Ground state of a quantum tree with three Dirichlet ends

The wires are AB, BC, CF, FI, HK, HO of length 1; BD, CE, FG, GH, GJ, AO, AO of length 2. On each, the Hamiltonian is −d²/dx². At an end marked O, ψ = 0. At the vertices A to K, ψ is continuous and its outgoing slopes add up to zero. Bound the lowest level λ₁.

Bounds are rounded outwards (lower ones down, upper ones up), and the tabulated energies are rounded up. Gaps come from the printed bounds.

The total length is 20, and cutting BD, CE, FI, GJ or HK would isolate a part from O, so rearrangement onto an interval with one free end gives λ₁ ≥ π²/1600 ≥ 0.00616.

The torsion function w solves −w″ = 1. Its vertex values, named after the vertices, obey Σ(own − neighbour's)/ℓ = Σℓ/2, summed over a vertex's wires, of lengths ℓ:

4A − 2B = 5
−2A + 5B − 2C − D = 4
−2B + 5C − E − 2F = 4
−B + D = 2
−C + E = 2
−2C + 5F − G − 2I = 4
−F + 3G − H − J = 6
−G + 5H − 2K = 4
−2F + 2I = 1
−G + J = 2
−2H + 2K = 1

So (A, B, C, D, E, F, G, H, I, J, K) = (172, 299, 372, 335, 408, 391, 339, 143, 400, 375, 152)/18.

wire | ℓ | w, with x from the first end | maximum | ∫w | ∫w²
AB | 1 | 86/9 + 68x/9 − x²/2 | 299/18 at B | 79/6 | 177.5
BC | 1 | 299/18 + 41x/9 − x²/2 | 62/3 at C | 337/18 | 351.9
BD | 2 | 299/18 + 2x − x²/2 | 335/18 at D | 323/9 | 644.7
CE | 2 | 62/3 + 2x − x²/2 | 68/3 at E | 44 | 968.7
CF | 1 | 62/3 + 14x/9 − x²/2 | 391/18 at F | 383/18 | 452.8
FG | 2 | 391/18 − 4x/9 − x²/2 | 391/18 at F | 371/9 | 851.1
FI | 1 | 391/18 + x − x²/2 | 200/9 at I | 397/18 | 486.5
GH | 2 | 113/6 − 40x/9 − x²/2 | 113/6 at G | 247/9 | 396.4
GJ | 2 | 113/6 + 2x − x²/2 | 125/6 at J | 121/3 | 814.1
HK | 1 | 143/18 + x − x²/2 | 76/9 at K | 149/18 | 68.5
AO | 2 | 86/9 − 34x/9 − x²/2 | 86/9 at A | 92/9 | 67.5
AO | 2 | 86/9 − 34x/9 − x²/2 | 86/9 at A | 92/9 | 67.5
HO | 1 | 143/18 − 67x/9 − x²/2 | 143/18 at H | 73/18 | 21.7

For a positive function, the least value of −w″/w is a lower bound (Barta), so λ₁ ≥ 1/max w ≥ 0.04411. As a trial state, w gives λ₁ ≤ ∫w/∫w² ≈ 296.9/5369, at most 0.05530.

A bound on λ₂ comes from the trace of the Green function. Between vertices it is the inverse R of the conductance matrix, and 9R has the lower triangle

A: 8
B: 7 14
C: 6 12 18
D: 7 14 12 32
E: 6 12 18 12 36
F: 5 10 15 10 15 20
G: 3 6 9 6 9 12 18
H: 1 2 3 2 3 4 6 8
I: 5 10 15 10 15 20 12 4 29
J: 3 6 9 6 9 12 18 6 12 36
K: 1 2 3 2 3 4 6 8 4 6 17

Setting ψ = 0 at all vertices lowers no level, and reduces Σ1/λₙ by T = Σℓ(Rᵤᵤ + Rᵤᵥ + Rᵥᵥ)/3 = (29 + 44 + 120 + 144 + 53 + 100 + 69 + 64 + 144 + 33 + 16 + 16 + 8)/27 = 280/9. It leaves the lowest levels π²/4 and π²/4. So 1/λ₁ ≤ T + 4/π², or λ₁ ≥ 0.03172, and 1/λ₂ ≤ T + 8/π² − 1/0.05530, or λ₂ ≥ 0.0722.

With more digits, the energy of w is 296.89/5369.0 ≈ 0.055297, and its variance is 20/5369.0 − 0.055297² ≈ 0.0006673. Temple's bound is 0.055297 − 0.0006673/(0.0722 − 0.055297), so λ₁ ≥ 0.01581, no better than Barta's 0.04411. Each further step solves −v″ = w and replaces w by v. The table gives its energy and variance, and Temple's bound both with λ₂ ≥ 0.0722 and with λ₂ ≥ 0.178, which an exact count of levels proves.

step | upper | variance | lower, with 0.0722 | with 0.178 | smaller gap/upper | time so far
1 | 0.055297 | 0.0006673 | 0.01581 | 0.04985 | 9.9% | <1 ms
2 | 0.054509 | 3.61×10⁻⁶ | 0.054304 | 0.054479 | 0.055% | 3 ms
3 | 0.0545009193 | 4.46×10⁻⁸ | 0.05449839 | 0.05450055 | 0.00068% | 5 ms
4 | 0.0545008022 | 7.5×10⁻¹⁰ | 0.0545007598 | 0.0545007961 | 1.1×10⁻⁵% | 7 ms